Sums of squares for a spin-½ chain with XYY and Z terms

Each site n ∈ ℤ has a spin ½, with Pauli matrices Xₙ, Yₙ, Zₙ, and

H = Σₙ [−XₙYₙ₊₁Yₙ₊₂ + 0.5 Zₙ].

Bound the ground-state energy per site, e, by writing H as a constant plus squares.

Bounds are rounded outwards (lower ones down, upper ones up), but values after ≈ are rounded to the nearest. Gaps come from the printed numbers.

Term by term, e ≥ −1.5. Anticommuting terms do better, with a term shared among its translates where that helps: (−(1/3)X₁Y₂Y₃ − (1/3)X₂Y₃Y₄ − (1/3)X₃Y₄Y₅ + 0.5Z₃)² = 7/12, so e ≥ −√(7/12) ≥ −0.764.

A square A†A has a nonnegative mean, and a Pauli string's lies in [−1, 1]. Write ≃ for equality once summed over translates.
A = 9 + 6Z₃ − 4X₁Y₂Y₃ − 4X₂Y₃Y₄ − 4X₃Y₄Y₅ has A†A = 165 + 108Z₃ − 72X₁Y₂Y₃ − 72X₂Y₃Y₄ − 72X₃Y₄Y₅ ≃ 165 + 108Z₁ − 216X₁Y₂Y₃.
The summand of H is then ≃ (1/216) A†A − 55/72, so e ≥ −55/72 ≈ −0.7639. That does no better than the anticommuting sets.

Matrix-product states of bond dimension χ give e ≤ −0.650 (χ = 2), −0.7404 (χ = 4) and −0.7416 (χ = 8 to 32). The best product state found has −0.5000, which puts the correlation energy at about 0.2416. Gaps to −0.7416 below are fractions of that.

A semidefinite program finds the best squares built from all strings, of limited length, in a window of sites, with leftover terms of H bounded by their size:

most factors | most sites spanned | window | strings | e ≥ | gap | time
1 | 1 | 4 | 13 | −1.5 | 314% | 0.02 s
1 | 1 | 12 | 37 | −1.5 | 314% | 0.02 s
2 | 2 | 4 | 40 | −0.851 | 45% | 0.03 s
2 | 2 | 10 | 112 | −0.822 | 33% | 0.09 s
2 | 3 | 6 | 100 | −0.784 | 18% | 0.06 s
3 | 3 | 4 | 112 | −0.823 | 34% | 0.05 s
3 | 3 | 6 | 208 | −0.7638 | 9.2% | 0.2 s
2 | 3 | 10 | 184 | −0.777 | 15% | 0.2 s
3 | 3 | 8 | 304 | −0.7506 | 3.7% | 0.8 s
3 | 3 | 12 | 496 | −0.7487 | 2.9% | 6 s
3 | 4 | 6 | 397 | −0.7638 | 9.2% | 0.7 s
4 | 4 | 6 | 640 | −0.7638 | 9.2% | 2 s

So −0.7487 ≤ e ≤ −0.7416. The lower bound comes from the row (3, 3, 12), by a separate certificate that is not printed.

uncertified mean | best row's optimum | trial state
XₙYₙ₊₁Yₙ₊₂ | 0.411 | 0.382
Zₙ | −0.675 | −0.719